Proving the ground-state spin of a seven-site cluster with 12 bonds as a site energy varies

The seven sites have one orbital each, and the 12 bonds are 1–2–3–4–5, 1–3, 1–4, 1–5, 1–7, 2–4, 2–6, 2–7 and 3–6. The Hamiltonian is H = −t Σ hᵢⱼ + U Σ nᵢ↑nᵢ↓, where hᵢⱼ = Σσ (c†ᵢσ cⱼσ + h.c.) hops along a bond. Here t = 1 and U = 6, so energies are in units of t.

Let H(λ) be this Hamiltonian with the energy of sites 5 and 6 raised by λ. E(S) is the finite model's lowest energy with six electrons and total spin S. Which spin is lowest at each point of 4 ≤ λ ≤ 6?

Lower bounds are rounded down, intervals where the spin is proved are rounded inwards, and those that contain a crossing outwards. Percentages come from the printed intervals.

Values on a grid prove nothing in between, but each E is a minimum of functions linear in λ, and so is concave. It therefore lies above the chord through any two lower bounds, between their points, and below the straight line ⟨H(λ)⟩ of any one trial state, whose slope is that state's occupation of the shifted sites. The lower bounds below come from verified Cholesky factorizations (the numbers of multiplets are 490 for S = 0 and 588 for S = 1; 0.4 s in all), and the lines from the lowest state at each point, rounded upwards.

λ | E(0) ≥ | line above E(0) | E(1) ≥ | line above E(1) | other spins ≥
4 | −0.3904 | −3.8994 + 0.8773λ | −0.0442 | −2.5744 + 0.6326λ | 0.4952
5.5 | 0.6498 | −2.1943 + 0.5172λ | 0.6907 | −1.322 + 0.366λ | 1.1933
5.8 | 0.7955 | −1.8445 + 0.4552λ | 0.7944 | −1.0999 + 0.3267λ | 1.2918
6 | 0.8827 | −1.6207 + 0.4173λ | 0.8574 | −0.9602 + 0.303λ | 1.3516

The lines above E(0) from λ = 4 and 5.5 meet at λ ≈ 4.7351, at a height of 0.2547. The nearest rival chord, under E(1), is at 0.3159 there and clears both ends too, so S = 0 on that whole interval. Between λ = 5.5 and 5.8, the chord under E(1) minus the line −2.1943 + 0.5172λ above E(0) goes from 0.0404 to −0.01106, which gives S = 0 from 5.5 up to 5.735. Between λ = 6 and 5.8, the chord under E(0) minus the line −0.9602 + 0.303λ above E(1) goes from 0.0249 to −0.0017, which gives S = 1 from 6 down to 5.813. The points were chosen one at a time, each near the middle of a long stretch that was still open. Using every interval's chords and the lines from its two ends, they decide this much:

point added | proved | share of the range left open
4 and 6 | S = 0 on (4, 4.81); S = 1 on (5.93, 6) | 56%
5.5 | S = 0 on (4, 5.71); S = 1 on (5.85, 6) | 7.0%
5.8 | S = 0 on (4, 5.788); S = 1 on (5.797, 6) | 0.45%

The singlet and the triplet cross somewhere in 5.788 ≤ λ ≤ 5.797. At λ = 5.8 their lines' slopes are 0.4552 and 0.3267, so raising λ favours the triplet.